Handy–Bessis bounds for the potential 1/r⁴ + 1/r + 3r + r² (three dimensions, ℓ = 0)

A particle in three dimensions has H = ½p² + V(r), with V = 1/r⁴ + 1/r + 3r + r² and ħ = m = 1. Its angular momentum is ℓ = 0. Bound the lowest level of this sector, E₀.

Bounds, including derived ones, are rounded outwards (lower ones down, upper ones up). Widths and widening factors come from the printed numbers, and keep two significant digits.

The reduced radial function u obeys −0.5u″ + Uu = Eu, with U = V, and vanishes at the origin faster than any power. The lowest state has no node, so μₜ = ∫rᵗu dr are the moments of a positive measure. For a test function h, (H − E)h = R with
  R = −0.5h″ + (r² + 3r + r⁻¹ + r⁻⁴ − E)h.
At E = E₀, ∫Ru dr = 0. Taking h = rᵗ for any integer t gives
  μₜ₊₂ + 3μₜ₊₁ − Eμₜ + μₜ₋₁ − 0.5t(t − 1)μₜ₋₂ + μₜ₋₄ = 0
With μ₀ = 1, in terms of E, μ₁, μ₋₁, μ₂, μ₋₂ and μ₃,
  μ₋₄ = E − 3μ₁ − μ₋₁ − μ₂
  μ₋₅ = −4 − μ₁ + Eμ₁ + Eμ₋₁ − 3μ₂ − μ₋₂ − μ₃
  μ₋₃ = −1 + Eμ₁ − 3μ₂ − μ₃
  μ₋₆ = 3E − 9μ₁ − Eμ₁ − 6μ₋₁ + Eμ₋₂ + μ₃

Their Hankel matrix must be positive, also when weighted by r. Where that fails, some h has R > 0, which the integral above forbids at E₀. At E = 6.8,
  h = r² − 10r + 28.6 − 16r⁻¹ + 3r⁻²
  h″ = 2 − 32r⁻³ + 18r⁻⁴
  R = r⁴ − 7r³ − 8.2r² + 138.8r − 250.48 + 146.4r⁻¹ − 35.4r⁻² + 9r⁻³ + 19.6r⁻⁴ − 16r⁻⁵ + 3r⁻⁶
R is positive for r > 0, with minimum 0.16 at r ≈ 1.09. As h > 0 too, the local energy E + R/h exceeds E, and E₀ > 6.8 (Barta).
At E = 7.7,
  h = r³ − 5.6r² + 10.7r − 8.07 + 3.1r⁻¹ − 0.6r⁻² + 0.05r⁻³
  h″ = 6r − 11.2 + 6.2r⁻³ − 3.6r⁻⁴ + 0.6r⁻⁵
  R = r⁵ − 2.6r⁴ − 13.8r³ + 68.15r² − 112.1r + 87.139 − 32.69r⁻¹ + 2.27r⁻² + 6.615r⁻³ − 6.22r⁻⁴ + 2.8r⁻⁵ − 0.6r⁻⁶ + 0.05r⁻⁷
R is positive for r > 0, with minimum 0.012 at r ≈ 1.02. Also h > 0, so E₀ > 7.7.
At E = 9,
  h = r⁴ − 9r³ + 31.2r² − 51.9r + 43.855 − 20.6r⁻¹ + 5.53r⁻² − 0.8r⁻³ + 0.05r⁻⁴
  h″ = 12r² − 54r + 62.4 − 41.2r⁻³ + 33.18r⁻⁴ − 9.6r⁻⁵ + r⁻⁶
  R = r⁶ − 6r⁵ − 4.8r⁴ + 123.7r³ − 407.645r² + 636.265r − 533.065 + 236.045r⁻¹ − 41.52r⁻² − 18.42r⁻³ + 26.015r⁻⁴ − 15.75r⁻⁵ + 5.03r⁻⁶ − 0.8r⁻⁷ + 0.05r⁻⁸
R is positive for r > 0, with minimum 0.012 at r ≈ 1.66. Here h changes sign at r ≈ 0.461 and 2.23. Kept only where h < 0, so that hR < 0, the test function is a trial state of energy below E, so E₀ < 9.
The table has the best bounds found as more moments are used, each with an exactly checked h. Diagonalization guides the search for E. The interval's width is relative to the first excitation energy in this sector, E₁ − E₀ ≈ 4.19.

moments | matrix size | E₀ | width | seconds
r⁻⁴ to r² | 4 | ≥ 5.9 | — | 0.01
r⁻⁵ to r³ | 5 | ≥ 5.9 | — | 0.02
r⁻⁶ to r⁴ | 6 | ≥ 6.9 | — | 0.02
r⁻⁷ to r⁵ | 7 | [7.9, 18.1] | 2.4 | 0.04
r⁻⁸ to r⁶ | 8 | [7.9, 8.84] | 0.22 | 0.04
r⁻⁹ to r⁷ | 9 | [8.33, 8.84] | 0.12 | 0.04
r⁻¹¹ to r⁹ | 11 | [8.42, 8.524] | 0.025 | 0.07
r⁻¹³ to r¹¹ | 13 | [8.494, 8.508] | 0.0033 | 0.1
r⁻¹⁵ to r¹³ | 15 | [8.50128, 8.5034] | 5.1×10⁻⁴ | 0.2
r⁻¹⁷ to r¹⁵ | 17 | [8.50144, 8.50176] | 7.6×10⁻⁵ | 0.2
r⁻²¹ to r¹⁹ | 21 | [8.5016233, 8.5016296] | 1.5×10⁻⁶ | 0.4

With moments from r⁻¹¹ to r⁹: leaving out the matrix weighted by r widens the interval to [7.5, 221.4], by a factor of 2100.

Let E* be the lowest level for ℓ = 1. With test functions h,
  R = −0.5h″ + (r² + 3r + r⁻¹ + r⁻² + r⁻⁴ − E)h
  μₜ₊₂ + 3μₜ₊₁ − Eμₜ + μₜ₋₁ − 0.5(t + 1)(t − 2)μₜ₋₂ + μₜ₋₄ = 0
  μ₋₄ = E − 3μ₁ − μ₋₁ − μ₂ − μ₋₂
  μ₋₅ = −3 − μ₁ + Eμ₋₁ − μ₋₂
  μ₋₃ = −1 + Eμ₁ − μ₋₁ − 3μ₂ − μ₃
At E = 8.5,
  h = r³ − 6r² + 12.4r − 10.43 + 4.5r⁻¹ − r⁻² + 0.1r⁻³
  h″ = 6r − 12 + 9r⁻³ − 6r⁻⁴ + 1.2r⁻⁵
  R = r⁵ − 3r⁴ − 14.1r³ + 78.77r² − 140.19r + 113.555 − 38.18r⁻¹ − 3.13r⁻² + 10.55r⁻³ − 8.33r⁻⁴ + 4r⁻⁵ − r⁻⁶ + 0.1r⁻⁷
R is positive for r > 0, with minimum 0.020 at r ≈ 1.09. Also h > 0, so E* > 8.5.
Moments from r⁻²¹ to r¹⁹ put E* in [9.2634045, 9.263414], and E* − E₀ in [0.7617749, 0.7617907].